Boundary terms in a cluster bound for the Hubbard model on the honeycomb lattice at n = 1/3

Spin-½ electrons move on an infinite two-dimensional lattice with sites A and B in each cell. Each cell's bonds, with the far end's cell offset in brackets, are A–B, B–A(1,0), B–A(0,1). Each site has three bonds.

  H = −Σ_bonds t T_ij + Σ_sites U d_i,

with T_ij = Σ_σ (c†_iσ c_jσ + h.c.), n_i = n_i↑ + n_i↓ and d_i = n_i↑ n_i↓. Here t = 1 and U = 8. There are n = 1/3 electrons per site, or 2/3 per cell, and e is the ground-state energy per site.

Take the cluster A01 B01 A02 B10 A11 B11, with sites numbered 1 to 6 in that order. Sites are named by position, so B10 is site B of cell (1,0). Which equalities between the means of equivalent operators raise its lower bound on e most, starting from equal weights?

Bounds are rounded outwards (lower ones down, upper ones up). Gaps and percentages come from the printed numbers.

Averaging a ground state over the lattice's symmetries keeps its energy and gives equivalent terms equal means. All sites are equivalent. So if a cluster operator h has the same total coefficient, for each type of term, as one cell of H − μ Σ n_i, then 2e − (2/3)μ = ⟨h⟩, which is at least the lowest level λ of h over all sectors of particle number and Sᶻ. Each bound has its own best μ, and a cluster's means refer to a mixture of the lowest states of h with the right density. The cluster has the bonds 12 23 25 45 56. Equal weights give
  h = −0.6(T_12 + T_23 + T_25 + T_45 + T_56) + (8/3)(d_1 + d_2 + d_3 + d_4 + d_5 + d_6) − μ[(1/3)(n_1 + n_2 + n_3 + n_4 + n_5 + n_6)],
and e ≥ −1.0307 at μ ≈ −0.89. The largest sector has 400 states. Some of the means that should agree are (uncertified)
  d_1 0.001, d_2 0.026;
  T_12 0.685, T_25 0.954;
  n_1 0.217, n_2 0.566.

Upper bounds come from trial states. Uncorrelated sites, filled at random so as to minimize just the on-site terms, have energy 0. A Hartree–Fock state (local spins up to 0.17, a net spin of 0.17 per site) gives e ≤ −0.6536. Separate strips holding 11/12 of the bonds, in matrix-product states of bond dimension 120, give e ≤ −0.6784. A gap is the distance from a lower bound to −0.6784, relative to the energy 0.6784 gained over the uncorrelated sites.

If operators F and G are equivalent in the lattice, a multiple of F − G may be added to h, and the best one forces ⟨F⟩ = ⟨G⟩. Below, operators are averaged over the permutations generated by (4 6), (1 3) and (1 4)(2 5)(3 6). We write X_ij = Σ_σ (c†_iσ c_jσ + h.c.) n_i,−σ and Y_ij = Σ_σ (c†_iσ c_jσ + h.c.)(n_i,−σ − n_j,−σ)². For the five types of operator whose means disagree most, among simple ones on up to three orbitals, imposing just the most violated relation gives
  n_2 − n_1, with mean 0.349: e ≥ −0.9184;
  Y_25 − Y_12, with mean 0.333: e ≥ −0.9405;
  T_25 − T_12, with mean 0.269: e ≥ −1.0103;
  n_2 T_45 − n_1 T_23, with mean 0.252: e ≥ −0.9586;
  X_25 − X_12, with mean 0.203: e ≥ −0.9490.
Each step below makes such trials and keeps the best, reoptimizing all coefficients. An arrow is a translation, and ~ another symmetry.
step | F | G | their sites | ⟨F⟩, ⟨G⟩ before | both after | lower bound | its rise as a share of the starting gap
1 | n_2 | n_1 | B01 ~ A01 | 0.566, 0.217 | 0.333 | −0.9184 | 32%
2 | Y_15 | Y_13 | A01 A11 ~ A01 A02 | 0.112, 0.044 | 0.116 | −0.8989 | 5.5%
3 | Y_25 | Y_12 | B01 A11 ~ A01 B01 | 0.126, 0.097 | 0.100 | −0.8949 | 1.1%
4 | n_2 T_45 | n_1 T_23 | B01 B10 A11 ~ A01 B01 A02 | 0.134, 0.126 | 0.131 | −0.8948 | 0.03%

Steps 2, 3 and 4 bring in operators that h did not contain. Rounded to three decimals, the final certificate, at μ = −2.111, adds to h
  0.896(n_2 − n_1) + 0.602(Y_15 − Y_13) + 0.525(Y_25 − Y_12) + 0.057(n_2 T_45 − n_1 T_23).
With 0, 1, 2, … electrons the lowest levels are about 0.00, −0.334, −0.382, −0.32, −0.30, 0.92, 2.23, 5.11, 8.01, 11.56, 15.36, 19.60, 24.44. The proved minimum gives e ≥ [−0.3822 − 2.111 × 2/3]/2 ≥ −0.8948.

Optimizing the weights of H's terms imposes 3 relations and gives −0.8984. Whole families, with S_i the spin at i, P_ij = c†_i↑ c†_i↓ c_j↓ c_j↑ + h.c., S_ij = ½ c†_i σ c_j + h.c. (σ being the Pauli matrices) and R_kij = c†_k↑ c†_k↓ (c_i↓ c_j↑ + c_j↓ c_i↑) + h.c., add to that:
family | more relations | lower bound | share of that gap closed
+ T_ij | 1 | −0.8948 | 1.6%
+ n_i n_j | 2 | −0.8948 | 1.6%
+ S_i·S_j | 2 | −0.8948 | 1.6%
+ X_ij | 4 | −0.8948 | 1.6%
+ Y_ij | 2 | −0.8948 | 1.6%
+ n_k T_ij | 4 | −0.8948 | 1.6%
+ S_k·S_ij | 4 | −0.8948 | 1.6%
+ R_kij | 4 | −0.8948 | 1.6%
+ the families on up to two orbitals together | 19 | −0.8948 | 1.6%
+ the families on up to three orbitals together | 44 | −0.8948 | 1.6%
The single families' largest mismatches at the optimized weights are T_13 0.640 against T_15 0.598; n_1 n_5 0.080 against n_1 n_3 0.048; S_1·S_3 −0.036 against S_1·S_5 −0.060; X_15 0.059 against X_13 0.046; Y_15 0.118 against Y_13 0.092; n_2 T_46 0.159 against n_1 T_35 0.124; S_1·S_35 −0.093 against S_2·S_46 −0.120; R_135 0.059 against R_246 0.046.
The families P_ij, n_i d_j, d_i d_j, d_k T_ij, n_k n_i n_j, n_k S_i·S_j and d_k S_i·S_j, with 21 relations in all, gain next to nothing alone and have no row. The last row took <0.1 s from a warm start, and the four chosen relations reach 100% of its gain over their starting point.

The gap 0.2164 of the best bound splits among the terms of H by the difference of their uncertified means:
term | coefficient per site | mean in the bound | in the best trial state | part of the gap
d_i | 8 | 0.0059 | 0.0035 | −0.019
T_ij | −1.5 | 0.6279 | 0.4710 | 0.235

Result: −0.8948 ≤ e ≤ −0.6784, a gap of 32%. The lower bound comes from step 4, as worked above. The best mean-field energy found, −0.6536, is too high by 0.0248 to 0.2412.